Delsarte–Yudin bounds for 17 axes on ℝP⁵ with the flat-topped repulsion exp(−(r/0.8)⁸)

N = 17 undirected axes in ℝ⁶ act as classical particles. Two at an angle θ have the distance r = sin θ. The energy E sums exp(−(r/0.8)⁸) over all 136 pairs, and E₀ is its minimum. Particles may coincide.

Bounds are rounded outwards (lower ones down, upper ones up). Gaps and the slack on the trial come from the printed bounds.

Write exp(−(r/0.8)⁸) as f(t), with t = cos²θ. The zonal polynomials of ℝP⁵ are P₁ = (6t − 1)/5, P₂ = (80t² − 48t + 3)/35, P₃ = (112t³ − 120t² + 30t − 1)/21, P₄ = (2304t⁴ − 3584t³ + 1680t² − 240t + 5)/165, P₅ = (5632t⁵ − 11520t⁴ + 8064t³ − 2240t² + 210t − 3)/143, … By the addition theorem, each structure factor S_k = 1 + (2/17) Σ_pairs P_k(t) is a sum of squares. For h = Σ c_k P_k,
E = 144.5 c₀ − 8.5 h(1) + Σ_pairs (f − h) + 8.5 Σ_(k≥1) c_k S_k,
so E₀ ≥ 144.5 c₀ − 8.5 h(1) if h ≤ f and c₁, c₂, … ≥ 0. Numerically f = 0.149 + 1.09 P₁ + 0.460 P₂ − 0.959 P₃ − 0.0799 P₄ + 0.521 P₅ − 0.101 P₆ + … The negative P₃ term rules out h = f.

Linear programs find h, and interval arithmetic proves h ≤ f. The dual optimum (uncertified) gives a particle w partners at each contact point t, and its first negative S_k shows the least degree worth trying next.
degree | t (w) with w ≥ 0.01 | f(t) | lower bound | next S_k ≤ −0.002 (k ≤ 14) | seconds
1 | 0.115 (16) | 0.026 | 3.488 | – | 0.04

The best of 300 descents has, numerically, 2 kinds of site (16 + 1). Its pairs lie at t = 0.101 (×80), 0.132 (×40), 0.148 (×16), where f = 0.02049, 0.03397, 0.04316 (at the unrounded t). Its S_k start 0.024, 0.33, 1.8, 0.49, 1.2, 1.0. Its verified energy gives 3.488 ≤ E₀ ≤ 3.689. Relative to the upper bound, the gap is 5.4% at degree 1.

A short certificate is exactly
h = 0.0477 + 0.354 P₁,
with h ≤ f proved on 10 subintervals. It has h(1) = 0.4017 against f(1) = 1, so E₀ ≥ 3.478. Its slack on the trial is 0.211. From unrounded values, S₁ supplies 34.4% of that. The table shares out the rest, assigning the trial's pairs to the nearest local minimum of f − h.
t | P₁ | f | h | pairs | share of slack
0.115 | −0.062 | 0.0258 | 0.0258 | 136 | 65.6%
1 | 1 | 1.0000 | 0.4017 | 0 | 0%

The same h gives E₀ ≥ 0.02385N² − 0.20085N for every N.
N | lower | upper
15 | 2.353 | 2.498
16 | 2.8920 | 2.9050
17 | 3.478 | 3.689
18 | 4.112 | 4.513
19 | 4.793 | 5.382